Particular solutions in a notched heptagon

The vertices are A(0, 0), B(4, 0), C(3, 2), D(6, 3), E(2, 5), F(1, 5) and G(0, 1), anticlockwise. Enclose the lowest eigenvalues of the continuum −∇² with hard walls.

Bounds are rounded outwards (lower ones down, upper ones up), and the relative error ε is rounded up.

In polar coordinates about a corner, with θ = 0 on the next side and continuous across the polygon, write [ν] = J_ν(1.21r) sin νθ. If ν is a multiple of 180°/angle, this vanishes on both adjacent sides. The sum u of the terms below solves −∇²u = 1.21²u exactly, and is fitted to be small on the walls. Every fit starts from an accurate finite-element estimate of the level.

corner | angle | terms | r, θ at (2, 3) | value there
A | 90° | −1.1[2] | 3.606, 56.3° | −0.266
B | 63.43° | 4.8[2.838] | 3.606, 7.1° | 0.710
C | 278.13° | 1.45[0.647] − 0.03[1.294] + 0.61[1.942] + 0.15[2.589] − 0.49[3.236] + 2.67[3.883] | 1.414, 116.6° | 0.759
D | 45° | −1.2[4] | 4.000, 26.6° | −0.439
E | 153.43° | 0.98[1.173] − 0.72[2.346] + 1.36[3.519] | 2.000, 90.0° | 0.526
F | 104.04° | 0.69[1.730] − 2.38[3.460] | 2.236, 40.6° | 0.073
G | 165.96° | 0.12[1.085] + 0.46[2.169] − 0.54[3.254] | 2.828, 135.0° | −0.360

side | u at its midpoint, corner by corner | proved bound on its size along the side
AB | 0.6159 + 0.4046 − 0.5837 − 0.6632 + 0.2371 = 0.0107 | 0.015
BC | −0.1445 + 0.3105 + 0.1229 − 0.4462 + 0.1529 = −0.0044 | 0.016
CD | 0.262 − 1.637 + 0.641 + 0.703 + 0.029 = −0.002 | 0.025
DE | 0.3419 − 1.6954 + 0.4998 + 0.8692 − 0.0097 = 0.0058 | 0.015
EF | 0.1766 − 0.0040 − 0.0786 − 0.0852 = 0.0088 | 0.0091
FG | −0.1541 + 0.7995 − 0.4057 − 0.2782 + 0.0461 = 0.0076 | 0.0085
GA | 0.5939 + 0.0934 − 0.0250 − 0.5694 − 0.0817 = 0.0112 | 0.012

On the disc of radius 1.4 about (2, 3), the angular mean of u is 1.003 J₀(1.21r), whose square integrates to 1.003²π×1.4²(J₀² + J₁²), with J₀ = 0.401 and J₁ = 0.577 at the rim. So ‖u‖ ≥ 1.74. Then ε = (wall maximum)√area/‖u‖ ≤ 0.025√17.5/1.74 ≤ 0.061, and Moler–Payne puts a level between 1.21²/(1 ± ε), in [1.37, 1.56]. It is λ₁, since finite elements prove λ₂ ≥ 2.54. Longer sums, with the wavenumber refitted, give:

terms | relative error ε | lower | upper | time
24 | 0.0073 | 1.462 | 1.484 | 0.5 s
32 | 0.00085 | 1.4717 | 1.4743 | 0.6 s
40 | 9.4×10⁻⁵ | 1.47289 | 1.47317 | 0.6 s
48 | 2.0×10⁻⁵ | 1.473002 | 1.473062 | 0.8 s

With one corner left out and all 40 terms placed at the others, ε is 0.96 without C (ν = 0.647), 0.019 without E (ν = 1.173), 0.014 without G (ν = 1.085), 0.0034 without F (ν = 1.730), 0.00027 without A (ν = 2), 0.00027 without B (ν = 2.838) and 9.7×10⁻⁵ without D (ν = 4).

Higher levels are enclosed in the same way, and numbered by finite-element bounds on their neighbours.

level | the one before ≤ | the next ≥ | ε, 48 terms | enclosure
2 | 1.48 | 4.04 | 3.4×10⁻⁵ | 2.57045 to 2.57064
3 | 2.58 | 4.79 | 4.2×10⁻⁵ | 4.10076 to 4.10112
4 | 4.11 | 5.01 | 0.00029 | 4.8785 to 4.8815